Enclosing the natural occupation numbers of PCO⁻

PCO⁻ is linear, in the order P–C–O along z. It has P–C = 1.62 Å and C–O = 1.21 Å. Ĥ is the Coulomb Hamiltonian of 10 electrons (20 more are frozen) in 8 orbitals: 2π⁴ 9σ² 3π⁴ of Hartree–Fock (RHF) in aug-cc-pVDZ, and the span of their 3 most occupied MP2 natural virtuals. Its rounded integrals define a finite-basis problem, not the continuum one. Energies are in mEh, with totals counted from E(RHF) = −453.498 Eh. The Fock levels are 2π −384 (67% on O), 9σ −284 (81% on P), 3π −103 (70% on P), 4π 411 (56% on C) and 10σ 566. Percentages are uncertified weights of orbitals on atoms and, below, of vectors in excitations i → a of the RHF determinant (only the largest are listed).

ψ is the lowest of 326 ¹A₁ states (in C₂v), and n₁ ≥ … ≥ n₈ are the eigenvalues of its spin-summed one-electron density matrix. Given sharp floors L under its energy and β under the next level, bound them from the energies E and occupations of trial states φ: configuration interaction truncated by excitation rank. Bounds are rounded outwards. Widths are taken from the printed bounds; other table entries, intermediate steps and diagnostics use unrounded values.

As an exception, sums of occupations come from their rounded bounds. The margin (±) from Weyl's inequality is rounded up.

The second ¹A₁ level (90% 3π → 4π), rounded down, is β = 148. A verified Cholesky factorization of Ĥ − β plus a rank-one term proves that only ψ lies below it (this step needs the whole matrix, and is not timed below). A converged Temple bound gives L ≈ −86.9573. By Eckart, the angle between φ and ψ has sin²θ ≤ (E − L)/(β − L). Half of any orbital's occupation is a probability, sin²α, and no measurement separates two states by more than their angle, so α moves by at most θ. By min–max this holds for each n_k.

CISDT lies 3.3693 above L, so θ ≤ arcsin √(3.3693/234.957) ≈ 0.1201. Its n₆ = 0.0630 has α = 0.1784, so ψ's lies between 2 sin²(0.1784 − θ) and 2 sin²(0.1784 + θ), in [0.006, 0.173]. Its n₅ = 1.9578 has α = 1.4251, so ψ's lies between 2 sin²(1.4251 − θ) and 2 sin²(1.4251 + θ), in [1.862, 1.999]. Weyl's inequality with the trace distance gives only n₆ = 0.0630 ± 0.240, which does not even prove it positive. The last column divides by the uncertified true n₆ = 0.0696.
φ | dimension | ms to find φ | E − L | θ ≤ | true θ (uncertified) | n₅ of φ | of ψ | n₆ of φ | of ψ | width/n₆
RHF | 1 | <0.1 | 87.0 | 0.654 | 0.29 | 2 | [1.259, 2] | 0 | [0, 0.741] | 11
CISD | 43 | 0.8 | 8.78 | 0.195 | 0.078 | 1.9659 | [1.795, 2] | 0.0499 | [0, 0.240] | 3.4
CISDT | 127 | 2 | 3.37 | 0.121 | 0.044 | 1.9578 | [1.862, 1.999] | 0.0630 | [0.006, 0.173] | 2.4
CISDTQ | 249 | 6 | 0.281 | 0.0346 | 0.011 | 1.9534 | [1.930, 1.973] | 0.0686 | [0.045, 0.097] | 0.75
CISDTQ5 | 308 | 9 | 0.0210 | 0.00946 | 0.0028 | 1.9527 | [1.946, 1.959] | 0.0695 | [0.062, 0.077] | 0.22

With CISDTQ5's θ ≤ 0.00946:
occupation | φ's natural orbital | in φ | α | in ψ
n₁, n₂ | 99% 2π | 1.9788 | 1.4678 | [1.9748, 1.9826]
n₃ | 100% 9σ | 1.9752 | 1.4593 | [1.9708, 1.9793]
n₄, n₅ | 99% 3π | 1.9527 | 1.4164 | [1.946, 1.959]
n₆, n₇ | 100% 4π | 0.0695 | 0.1876 | [0.062, 0.077]
n₈ | 100% 10σ | 0.0227 | 0.1066 | [0.0188, 0.0269]

The weak occupations, from n₆ on, add up to [0.142, 0.181], while 10 less the others gives [0.137, 0.188]. Between 0.02 and 1.98, a common rule for choosing active orbitals, lie n₃ to n₇, and n₁, n₂ and n₈ remain undecided. Lowering L by 0.1 would widen n₆ to [0.053, 0.088], by 1 to [0.029, 0.126] and by 10 to [0, 0.291].

Varying P–C, with new orbitals, CISDTQ5 gives:
P–C | E − L | β − L | θ ≤ | n₅ of φ | of ψ | n₆ of φ | of ψ
1.40 Å | 0.0186 | 282 | 0.00813 | 1.9588 (3π) | [1.9540, 1.9634] | 0.0597 (4π) | [0.054, 0.066]
1.62 Å | 0.0210 | 235 | 0.00946 | 1.9527 (3π) | [1.946, 1.959] | 0.0695 (4π) | [0.062, 0.077]
1.90 Å | 0.0272 | 192 | 0.0119 | 1.9495 (3π) | [1.941, 1.957] | 0.0767 (4π) | [0.067, 0.087]
2.20 Å | 0.0269 | 181 | 0.0123 | 1.9574 (3π) | [1.950, 1.965] | 0.0702 (4π) | [0.061, 0.080]
2.60 Å | 0.0114 | 221 | 0.00719 | 1.9589 (2π) | [1.9546, 1.9629] | 0.0532 (4π) | [0.0486, 0.0580]